The 4sσ level of NeH¹⁰⁺ at R = 2.5 bohr

An electron in ℝ³ has H = −½Δ − 10/r_A − 1/r_B in atomic units, with A and B fixed 2.5 apart. In ξ = (r_A+r_B)/2.5 and η = (r_B−r_A)/2.5, 4sσ has axial angular momentum m = 0, 3 nodes in ξ and no node in η. We enclose the 4sσ eigenvalue E.

Bounds are rounded outwards (lower ones down, upper ones up). Gaps and percentages come from the printed numbers, unless stated otherwise.

At R = 0 the level is the 4s state of charge 11, at −121/32. At large R, 4sσ becomes A's n = 4 parabolic state with n₁ = 3, n₂ = 0, at −25/8.

With E = −(8/25)p², 2r_Ar_B(H−E) splits into
X = −∂(ξ²−1)∂ + p²(ξ²−1) − 27.5ξ on ξ > 1 and Y = −∂(1−η²)∂ + p²(1−η²) − 22.5η on |η| < 1.
Let α be X's fourth eigenvalue, and β Y's lowest. Both grow with p, and they cancel at the p of 4sσ. So any p and λ with α ≥ λ ≥ −β prove E ≥ −(8/25)p², and the reverse inequalities prove the reverse.

For a lower bound take p = 3.25 and λ = 14.1, and put ν = 27.5/2p = 55/13 and x = 6.5(ξ−1). Expand in Laguerre functions, f = e^(−x/2) Σ cₖLₖ(x). X is the diagonal 13(k+1/2) − ν(ν−1) − 27.5, plus D†D with D = x d/dx + x/2 − 42/13. D†D is a sum of squares that link neighbouring k. Dropping the squares that reach k ≥ 5 can only lower X − 14.1. It leaves a diagonal tail ≥ 16.2 and this form, exact in the proof and rounded here:
−48.77c₀² − 35.77c₁² − 22.77c₂² − 9.769c₃² + 3.231c₄² + (3.231c₀ + c₁)² + (2.231c₁ + 2c₂)² + (1.231c₂ + 3c₃)² + (0.2308c₃ + 4c₄)².
Gaussian elimination, here and below on the exact form, gives the pivots −38.3 (c₀), −29.5 (c₁), −16.6 (c₂), 0.107 (c₃), 11.3 (c₄). Each negative one counts an eigenvalue under λ, and with 3 negative pivots, α ≥ 14.1.

On series Σ (2l+1)uₗPₗ(η) of Legendre polynomials, Y + 14.1 has the form Σ [(2l+1)(l²+l−8.4)uₗ² + 22.5(l+1)(uₗ−uₗ₊₁)² + 10.5625(l+1)(l+2)(uₗ−uₗ₊₂)²/(2l+3)]. Dropping the squares that reach l ≥ 6 leaves a tail ≥ 33.6 and this symmetric 6×6 band matrix:
l | diagonal | to l+1 | to l+2 | pivot
0 | 21.14 | −22.5 | −7.042 | 21.1
1 | 60.98 | −45 | −12.68 | 37.0
2 | 125.6 | −67.5 | −18.11 | 48.9
3 | 218.8 | −90 | −23.47 | 65.1
4 | 325.0 | −112.5 | – | 90.9
5 | 373.6 | – | – | 96.1
With no negative pivot, β ≥ −14.1 and E ≥ −(8/25)(3.25)² ≥ −3.380.

For an upper bound keep every square, but set the coefficients with k ≥ 5 or l ≥ 6 to zero, which can only raise α and β. At p = 3.23, λ = 13.8 and ν = 1375/323, X − 13.8 gives
−48.70c₀² − 35.78c₁² − 22.86c₂² − 9.945c₃² + 2.975c₄² + (3.257c₀ + c₁)² + (2.257c₁ + 2c₂)² + (1.257c₂ + 3c₃)² + (0.2570c₃ + 4c₄)² + (−0.7430c₄)²,
with pivots −38.1 (c₀), −29.4 (c₁), −16.6 (c₂), −0.0217 (c₃), 68.1 (c₄), so α < 13.8. Y + 13.8 gives Σ [(2l+1)(l²+l−8.7)uₗ² + 22.5(l+1)(uₗ−uₗ₊₁)² + 10.4329(l+1)(l+2)(uₗ−uₗ₊₂)²/(2l+3)], which is about −16 at (u₀, u₁, u₂, u₃, u₄, u₅) = (13, 10, 6, 3, 1, 0). So β < −13.8 and E < −3.338.

Keeping N Laguerre and L Legendre terms, and tuning p, gives these bounds on E. The spreads are the distances between the two bounds on α, and on β, at the true p.
N | L | α spread | β spread | lower | upper | gap/(−E) | time
0 | 0 | – | – | −5.45 | none | – | 4 ms
5 | 2 | 0.001 | 15 | −4.10 | −2.77 | 40% | 10 ms
5 | 4 | 0.001 | 3 | −3.59 | −3.30 | 8.6% | 9 ms
5 | 6 | 0.001 | 0.1 | −3.368 | −3.356 | 0.36% | 7 ms
5 | 8 | 0.001 | 0.001 | −3.35816 | −3.35792 | 0.0071% | 8 ms
6 | 10 | 6×10⁻⁵ | 4×10⁻⁶ | −3.3580062 | −3.3580004 | 0.00017% | 7 ms
8 | 10 | 2×10⁻⁷ | 4×10⁻⁶ | −3.35800354 | −3.35800313 | 1.2×10⁻⁵% | 7 ms
8 | 12 | 2×10⁻⁷ | 6×10⁻⁹ | −3.358003181 | −3.358003157 | 7.1×10⁻⁷% | 8 ms
The first row, with no squares, solves 14p + 13.75/p − 189.0625/p² = 50. With long cuts but one whole group of squares omitted, the bound is −4.29 without D†D (28% too low), −3.67 without 22.5(1−η) (9.3% too low) and −3.60 without p²(1−η²) (7.2% too low).

Uncertified, the eigenfunctions of X and Y for 4sσ have ⟨ξ⟩ = 1.922, ⟨ξ²⟩ = 4.340, ⟨η⟩ = 0.886 and ⟨η²⟩ = 0.798. So ⟨1/r_A⟩ = (4/5)(1.922 + 0.886)/(4.340 − 0.798) = 0.634, ⟨1/r_B⟩ = (4/5)(1.922 − 0.886)/(4.340 − 0.798) = 0.234. Their unrounded values give ⟨−½Δ⟩ = 3.22 and, by the virial theorem, dE/dR = 0.055.

Going through the united atom's n = 4 shell, cuts that reach a gap of 0.01% before rounding give:
level | ξ, η nodes | p | N | L | E
4sσ | 3, 0 | 3.2 | 5 | 8 | [−3.3582, −3.3579]
4pσ | 2, 1 | 3.3 | 4 | 10 | [−3.4214, −3.4211]
4pπ | 2, 0 | 3.3 | 4 | 8 | [−3.3853, −3.3850]
4dσ | 1, 2 | 3.3 | 4 | 11 | [−3.5578, −3.5577]
4dπ | 1, 1 | 3.3 | 4 | 9 | [−3.4722, −3.4720]
4dδ | 1, 0 | 3.3 | 3 | 8 | [−3.4210, −3.4207]
4fσ | 0, 3 | 3.6 | 3 | 11 | [−4.1837, −4.1832]
4fπ | 0, 2 | 3.4 | 3 | 10 | [−3.6837, −3.6834]
4fδ | 0, 1 | 3.3 | 3 | 9 | [−3.5394, −3.5393]
4fφ | 0, 0 | 3.3 | 3 | 7 | [−3.4670, −3.4667]
This proves 4fσ < 4fπ < 4dσ < 4fδ < 4dπ < 4fφ < 4pσ < 4dδ < 4pπ < 4sσ.